Particular solutions in a notched hexagon

The vertices are A(0, 0), B(5, 0), C(4, 1), D(6, 1), E(5, 3) and F(2, 4), anticlockwise. Enclose the lowest eigenvalues of the continuum −∇² with hard walls.

Bounds are rounded outwards (lower ones down, upper ones up), and the relative error ε is rounded up.

In polar coordinates about a corner, with θ = 0 on the next side and continuous across the polygon, write [ν] = J_ν(1.22r) sin νθ. If ν is a multiple of 180°/angle, this vanishes on both adjacent sides. The sum u of the terms below solves −∇²u = 1.22²u exactly, and is fitted to be small on the walls. Every fit starts from an accurate finite-element estimate of the level.

corner | angle | terms | r, θ at (3, 2) | value there
A | 63.43° | 0.64[2.838] | 3.606, 33.7° | 0.2707
B | 45° | 2.22[4] | 2.828, 0.0° | 0
C | 315° | 0.98[4/7] + 0.76[8/7] − 0.21[12/7] − 0.46[16/7] − 2.58[20/7] + 0.12[24/7] + 1.91[4] − 0.07[32/7] | 1.414, 135.0° | 0.7867
D | 63.43° | −2.02[2.838] | 3.162, 45.0° | −0.7011
E | 135° | −0.47[4/3] + 1.04[8/3] + 1.84[4] | 2.236, 45.0° | 0.0949
F | 98.13° | 1.04[1.834] − 0.91[3.669] | 2.236, 53.1° | 0.5438

side | u at its midpoint, corner by corner | proved bound on its size along the side
AB | 0.406 + 0.604 − 0.627 − 0.309 = 0.074 | 0.082
BC | 0.0395 + 0.2290 − 0.4269 + 0.1689 = 0.0105 | 0.014
CD | −0.004 − 0.298 + 0.299 = −0.003 | 0.022
DE | −0.127 + 0.139 − 0.222 + 0.248 = 0.038 | 0.061
EF | 0.022 − 0.807 + 1.506 − 0.690 = 0.031 | 0.056
FA | 0.848 − 1.794 + 0.013 + 0.926 = −0.007 | 0.061

On the disc of radius 1.4 about (3, 2), the angular mean of u is 0.995 J₀(1.22r), whose square integrates to 0.995²π×1.4²(J₀² + J₁²), with J₀ = 0.393 and J₁ = 0.578 at the rim. So ‖u‖ ≥ 1.72. Then ε = (wall maximum)√area/‖u‖ ≤ 0.082√15/1.72 ≤ 0.19, and Moler–Payne puts a level between 1.22²/(1 ± ε), in [1.25, 1.84]. It is λ₁, since finite elements prove λ₂ ≥ 3.19. Longer sums, with the wavenumber refitted, give:

terms | relative error ε | lower | upper | time
24 | 0.0095 | 1.506 | 1.536 | 0.3 s
32 | 0.0043 | 1.514 | 1.528 | 0.4 s
40 | 0.00095 | 1.5198 | 1.5228 | 0.4 s
48 | 0.00030 | 1.52087 | 1.52179 | 0.4 s

With one corner left out and all 40 terms placed at the others, ε is 0.90 without C (ν = 4/7), 0.014 without E (ν = 4/3), 0.0022 without F (ν = 1.834), 0.0010 without B (ν = 4), 0.00097 without D (ν = 2.838) and 0.00095 without A (ν = 2.838).

Higher levels are enclosed in the same way, and numbered by finite-element bounds on their neighbours.

level | the one before ≤ | the next ≥ | ε, 48 terms | enclosure
2 | 1.53 | 4.08 | 0.00036 | 3.2290 to 3.2314
3 | 3.24 | 5.16 | 0.00069 | 4.1511 to 4.1569
4 | 4.16 | 6.76 | 0.00061 | 5.2301 to 5.2366